Casimir bounds for a Heisenberg magnet on a graph of twelve sites and 15 bonds

Site i has spin sᵢ and spin vector Sᵢ (ħ = 1). Enclose the lowest eigenvalue E₀ of
  (a) H = S₁·S₂ + 2S₁·S₃ + 3S₂·S₄ + 2S₂·S₅ + 2S₃·S₅ + S₃·S₆ + S₄·S₇ + 3S₅·S₇ + 3S₅·S₈ + S₆·S₈ + 3S₇·S₉ + S₇·S₁₀ + 3S₈·S₁₀ + S₁₀·S₁₁ + 2S₁₁·S₁₂, with all spins 1/2
  (b) H = 2S₁·S₂ + 2S₁·S₃ + S₂·S₄ + 3S₂·S₅ + 3S₃·S₅ + 2S₃·S₆ + 2S₄·S₇ + 2S₅·S₇ + S₅·S₈ + S₆·S₈ + 3S₇·S₉ + S₇·S₁₀ + S₈·S₁₀ + 3S₁₀·S₁₁ + 2S₁₁·S₁₂, with all spins 3/2
  (c) H = 4S₁·S₂ + 4S₁·S₃ + 3S₂·S₄ + 4S₂·S₅ + 4S₃·S₅ + 5S₃·S₆ + 3S₄·S₇ + 4S₅·S₇ + 4S₅·S₈ + 4S₆·S₈ + 5S₇·S₉ + 5S₇·S₁₀ + 4S₈·S₁₀ + 5S₁₀·S₁₁ + 3S₁₁·S₁₂, with all spins 1/2

Bounds are rounded outwards (lower ones down, upper ones up). Percentages come from the rounded numbers as printed.

(a) Giving each term its own lowest eigenvalue, E₀ ≥ −87/4. Larger blocks can do better, and the addition of angular momenta solves some of them.

If the spins of two groups of sites add up to p ≥ q, the scalar product of their spin vectors is at least −q(p + 1). Allowing stars (a site with some of its neighbours), write H as the sum of the left sides in
  S₂·S₄ ≥ −(1/2)·(3/2) = −3/4
  S₁₁·S₁₂ ≥ −3/4
  S₂·(S₄ + S₅) ≥ −(1/2)·2 = −1
  S₂·(S₁ + S₄ + S₅) ≥ −(1/2)·(5/2) = −5/4
  S₃·(S₁ + S₅) ≥ −1
  S₃·(S₁ + S₅ + S₆) ≥ −5/4
  2S₇·(S₅ + S₉) ≥ −2·(1/2)·2 = −2
  S₇·(S₄ + S₅ + S₉ + S₁₀) ≥ −(1/2)·3 = −3/2
  2S₈·(S₅ + S₁₀) ≥ −2
  S₈·(S₅ + S₆ + S₁₀) ≥ −5/4
  S₁₁·(S₁₀ + S₁₂) ≥ −1
The shared terms add up: 1 + 1 + 1 = 3 for S₂·S₄; 1 + 1 = 2 for S₁₁·S₁₂, S₂·S₅, S₁·S₃, S₃·S₅; 2 + 1 = 3 for S₅·S₇, S₇·S₉, S₅·S₈, S₈·S₁₀. So E₀ ≥ −55/4 = −13.75. Allowing bipartite blocks (two groups with every bond between them) gains nothing.

For an upper bound, take the state with
  S₁ + S₆ (spin 1) and S₃ coupled to spin 1/2 up, with scalar product −1 and ⟨S₁ᶻ⟩ = ⟨S₆ᶻ⟩ = 1/3, ⟨S₃ᶻ⟩ = −1/6
  S₅ + S₁₀ (spin 1) and S₈ coupled to spin 1/2 up, with scalar product −1 and ⟨S₅ᶻ⟩ = ⟨S₁₀ᶻ⟩ = 1/3, ⟨S₈ᶻ⟩ = −1/6
  the singlets S₁₁·S₁₂ = S₂·S₄ = S₇·S₉ = −3/4
In a group of sites at its largest spin p, Sᵢ acts as sᵢ/p times the group's spin, and an inner bond gives sᵢsⱼ. The moments follow from a rule: if spins p and q are coupled to total spin S with Sᶻ = S, the first has the mean z component [S(S+1) + p(p+1) − q(q+1)]/(2S + 2). A bond between separate factors of the state gives ⟨Sᵢᶻ⟩⟨Sⱼᶻ⟩. This gives ⟨H⟩ = 2·(−1/2) + 3·(−3/4) + 2·(−1/6)·(1/3) − 1/2 + 3·(−1/2) + (1/3)·(−1/6) + 3·(−3/4) + 3·(−1/2) + 2·(−3/4) = −32/3 ≤ −10.6666.

Hence −13.75 ≤ E₀ ≤ −10.6666, a gap of 29% of the trial energy's depth below the spectrum's mean (at 0). Numerically (uncertified) E₀ ≈ −12.2413, so the upper bound has 51% of the slack.

(b) Term by term, E₀ ≥ −435/4.

Allowing stars, write H as the sum of the left sides in
  S₆·S₈ ≥ −(3/2)·(5/2) = −15/4
  S₇·S₉ ≥ −15/4
  S₂·(S₁ + S₅) ≥ −(3/2)·4 = −6
  S₂·(S₁ + S₄ + S₅) ≥ −(3/2)·(11/2) = −33/4
  2S₃·(S₁ + S₅ + S₆) ≥ −2·(3/2)·(11/2) = −33/2
  S₅·(S₂ + S₃ + S₇ + S₈) ≥ −(3/2)·7 = −21/2
  S₇·(S₄ + S₉) ≥ −6
  S₇·(S₄ + S₅ + S₉ + S₁₀) ≥ −21/2
  S₁₀·(S₈ + S₁₁) ≥ −6
  2S₁₁·(S₁₀ + S₁₂) ≥ −2·(3/2)·4 = −12
Here 1 + 1 + 1 = 3 for S₇·S₉, S₂·S₅; 1 + 1 = 2 for S₁·S₂, S₅·S₇, S₄·S₇; 2 + 1 = 3 for S₃·S₅; 1 + 2 = 3 for S₁₀·S₁₁. So E₀ ≥ −333/4 = −83.25. Allowing bipartite blocks gains nothing.

For an upper bound, take the state with
  S₁₀ + S₁₂ (spin 3) and S₁₁ coupled to spin 3/2 down, with scalar product −6 and ⟨S₁₀ᶻ⟩ = ⟨S₁₂ᶻ⟩ = −6/5, ⟨S₁₁ᶻ⟩ = 9/10
  S₂ + S₃ (spin 3) and S₁ + S₅ + S₆ (spin 9/2) coupled to spin 3/2 down, with scalar product −33/2 and ⟨S₁ᶻ⟩ = ⟨S₅ᶻ⟩ = ⟨S₆ᶻ⟩ = −11/10, ⟨S₂ᶻ⟩ = ⟨S₃ᶻ⟩ = 9/10
  S₄ + S₉ (spin 3) and S₇ coupled to spin 3/2 down, with scalar product −6 and ⟨S₄ᶻ⟩ = ⟨S₉ᶻ⟩ = −6/5, ⟨S₇ᶻ⟩ = 9/10
  S₈ᶻ = 3/2
This gives ⟨H⟩ = 2·(−11/4) + 2·(−11/4) + (9/10)·(−6/5) + 3·(−11/4) + 3·(−11/4) + 2·(−11/4) + 2·(−3) + 2·(−11/10)·(9/10) + (−11/10)·(3/2) + (−11/10)·(3/2) + 3·(−3) + (9/10)·(−6/5) + (3/2)·(−6/5) + 3·(−3) + 2·(−3) = −72.24.

Hence −83.25 ≤ E₀ ≤ −72.24, a gap of 15% of the trial energy's depth below the spectrum's mean (at 0).

(c) Term by term, E₀ ≥ −183/4.

Allowing stars, write H as the sum of the left sides in
  S₁·S₂ ≥ −(1/2)·(3/2) = −3/4
  2S₇·S₉ ≥ −2·(1/2)·(3/2) = −3/2
  3S₂·(S₁ + S₄ + S₅) ≥ −3·(1/2)·(5/2) = −15/4
  S₃·(S₁ + S₆) ≥ −1
  3S₃·(S₁ + S₅ + S₆) ≥ −15/4
  S₅·(S₂ + S₃ + S₇ + S₈) ≥ −(1/2)·3 = −3/2
  S₆·(S₃ + S₈) ≥ −1
  3S₇·(S₄ + S₅ + S₉ + S₁₀) ≥ −3·(1/2)·3 = −9/2
  3S₈·(S₅ + S₆ + S₁₀) ≥ −15/4
  S₁₀·(S₇ + S₁₁) ≥ −1
  S₁₀·(S₇ + S₈ + S₁₁) ≥ −(1/2)·(5/2) = −5/4
  3S₁₁·(S₁₀ + S₁₂) ≥ −3·(1/2)·2 = −3
Here 1 + 3 = 4 for S₁·S₂, S₁·S₃, S₅·S₇, S₅·S₈, S₆·S₈; 2 + 3 = 5 for S₇·S₉; 3 + 1 = 4 for S₂·S₅, S₃·S₅, S₈·S₁₀; 1 + 3 + 1 = 5 for S₃·S₆; 3 + 1 + 1 = 5 for S₇·S₁₀; 1 + 1 + 3 = 5 for S₁₀·S₁₁. So E₀ ≥ −107/4 = −26.75. Allowing bipartite blocks gains nothing.

For an upper bound, take the state with
  S₁₀ + S₁₂ (spin 1) and S₁₁ coupled to spin 1/2 up, with scalar product −1 and ⟨S₁₀ᶻ⟩ = ⟨S₁₂ᶻ⟩ = 1/3, ⟨S₁₁ᶻ⟩ = −1/6
  S₂ + S₃ + S₈ (spin 3/2) and S₁ + S₅ + S₆ (spin 3/2) coupled to spin 0, with scalar product −15/4
  S₄ + S₉ (spin 1) and S₇ coupled to spin 1/2 up, with scalar product −1 and ⟨S₄ᶻ⟩ = ⟨S₉ᶻ⟩ = 1/3, ⟨S₇ᶻ⟩ = −1/6
This gives ⟨H⟩ = 4·(−5/12) + 4·(−5/12) + 4·(−5/12) + 4·(−5/12) + 5·(−5/12) + 3·(−1/2) + 4·(−5/12) + 4·(−5/12) + 5·(−1/2) + 5·(−1/6)·(1/3) + 5·(−1/2) + 3·(−1/2) = −733/36 ≤ −20.3611.

Hence −26.75 ≤ E₀ ≤ −20.3611, a gap of 31% of the trial energy's depth below the spectrum's mean (at 0). Numerically E₀ ≈ −23.8064, so the upper bound has 54% of the slack.